Weighted Anderson clusters for a spin-3/2 Heisenberg strip with two sites and two triangles per cell

Each cell n ∈ ℤ has spins aₙ and bₙ of length 3/2 (ħ = 1), and

H = Σₙ [aₙ·bₙ + aₙ·aₙ₊₁ − 0.25 (aₙ·bₙ₊₁ + bₙ·aₙ₊₁)].

Bound the ground-state energy per cell, e, by sharing each coupling among its copies in a finite cluster, equally and then optimally.

Gaps and percentage ranges come from the printed, rounded bounds, and the ranges are rounded outwards (lower ends down, upper ends up).

If the translates of K add up to H, then e is at least K's lowest level. All bounds are verified and rounded outwards. On the consecutive sites a₁, b₁, a₂, b₂ (written a₁…b₂), equal shares give

K = (1/2) (a₁·b₁ + a₂·b₂) + a₁·a₂ − (1/4) (a₁·b₂ + b₁·a₂).

For total spin 0, with a₁ + b₁ of length 0, 1, 2 or 3, the matrix is [[−15/4, −15√3/8, 0, 0], [−15√3/8, −3, −3√15/5, 0], [0, −3√15/5, −3/2, −9√35/40], [0, 0, −9√35/40, 3/4]]. The lowest sectors of K begin at −7.125 for total spin 0 (4 multiplets), −6.835 for 1 (9), −6.200 for 2 (11) and −5.080 for 3 (10). So e ≥ −7.125.

On a₁…a₃, equal shares give

K = (1/2) (a₁·b₁ + a₂·b₂ + a₁·a₂ + a₂·a₃) − (1/4) a₁·b₂ − (1/8) (b₁·a₂ + b₂·a₃).

The lowest sectors of K begin at −5.626 for total spin ½ (20 multiplets), −6.7474 for 3/2 (34), −6.240 for 5/2 (36) and −5.406 for 7/2 (30). So e ≥ −6.748.

The lowest multiplet has ⟨a₁·b₁⟩ = −3.16 and ⟨a₂·b₂⟩ = −2.81; ⟨a₁·a₂⟩ = −2.55 and ⟨a₂·a₃⟩ = −2.79; ⟨b₁·a₂⟩ = 2.17 and ⟨b₂·a₃⟩ = 2.25. To first order, moving part of a positive coupling to a copy with a higher mean, or of a negative coupling to a copy with a lower mean, raises the level. Optimizing and rounding gives

K = 0.25 a₁·b₁ + 0.75 a₂·b₂ + 0.5 a₁·a₂ + 0.5 a₂·a₃ − 0.25 a₁·b₂ − 0.25 b₁·a₂.

The lowest sectors of K begin at −5.845 for total spin ½, −6.688 for 3/2, −6.277 for 5/2 and −5.642 for 7/2. So e ≥ −6.688. This cluster's −6.684 in the table below uses the shares before rounding.

Matrix-product states of bond dimension χ give e ≤ −6.240 (χ = 2), −6.366 (χ = 4), −6.412 (χ = 8), −6.424 (χ = 16) and −6.427 (χ = 32 to 48). For 5 of the 7 clusters tried, picked by their results, the table has the lower bound with equal shares, that level's total spin, and the bound with optimized shares. A gap is the distance to −6.427 as a fraction of |e| ≈ 6.427.

cluster | spins | states | equal shares | total spin | gap | optimized | gap | time
a₁…b₂ | 4 | 256 | −7.125 | 0 | 11% | −7.125 | 11% | 0.01 s
a₁…a₃ | 5 | 1024 | −6.748 | 3/2 | 5.0% | −6.684 | 4.0% | 0.09 s
a₁…b₃ | 6 | 4096 | −6.778 | 0 | 5.5% | −6.684 | 4.0% | 0.4 s
b₁…a₄ | 6 | 4096 | −6.697 | 3 | 4.2% | −6.594 | 2.6% | 0.1 s
a₁…a₄ | 7 | 16384 | −6.651 | 3/2 | 3.5% | −6.571 | 2.2% | 0.9 s

So −6.571 ≤ e ≤ −6.427. The lower bound comes from the row a₁…a₄, by a separate certificate that is not printed. The cluster a₁…b₃, which cuts a₀·a₁, a₀·b₁, b₀·a₁ on the left and a₃·a₄, a₃·b₄, b₃·a₄ on the right, leaves an optimized gap of 0.257, which is 1.5 times the 0.167 of b₁…a₄, which cuts a₁·b₁, a₁·a₂, a₀·b₁, a₁·b₂ on the left and a₄·b₄, a₄·a₅, a₃·b₄, a₄·b₅ on the right. On b₁…a₄ optimizing gains 0.103. With the rest kept equal, reweighting aₙ·bₙ and aₙ·aₙ₊₁ alone recovers 47% of the unrounded gain; bₙ·aₙ₊₁ alone, 85% (separate gains need not add up).

On a₁…a₄, the rounded shares below, listed from left to right, prove e ≥ −6.583. This cluster's −6.571 in the table above uses the shares before rounding. At the optimum, some state of the lowest level gives all copies of a term one mean. The means are uncertified.

term | copies' means at equal shares | new shares | common mean at the optimum | trial state
aₙ·bₙ | −3.14, −2.91, −2.83 | 0.07, 0.55, 0.38 | −2.939 | −2.914
aₙ·aₙ₊₁ | −2.59, −2.41, −2.83 | 0.32, 0.48, 0.2 | −2.544 | −2.458
aₙ·bₙ₊₁ | 2.14, 2.12 | 0.23, −0.48 | 2.194 | 2.113
bₙ·aₙ₊₁ | 2.14, 2.13, 2.25 | −0.36, 0.14, −0.03 | 2.154 | 2.113

The classical energy is −5.625, so fluctuations deepen it by 14.2 to 16.9%. Linear spin-wave theory gives −6.3830, above [−6.571, −6.427].

With coupling J on aₙ·bₙ₊₁ and bₙ·aₙ₊₁, the cluster a₁…a₃ has these rounded best shares. The upper bounds use χ ≤ 16.

J | equal-share bound | shares of aₙ·bₙ | aₙ·aₙ₊₁ | bₙ·aₙ₊₁ | e ≥ | e ≤
−0.125 | −6.207 | 0.25, 0.75 | 0.5, 0.5 | −0.25, 0.125 | −6.135 | −5.899
−0.375 | −7.295 | 0.25, 0.75 | 0.5, 0.5 | −0.25, −0.125 | −7.243 | −6.955
−0.5 | −7.846 | 0.25, 0.75 | 0.5, 0.5 | −0.25, −0.25 | −7.800 | −7.490
−0.75 | −8.955 | 0.25, 0.75 | 0.5, 0.5 | −0.5, −0.25 | −8.916 | −8.569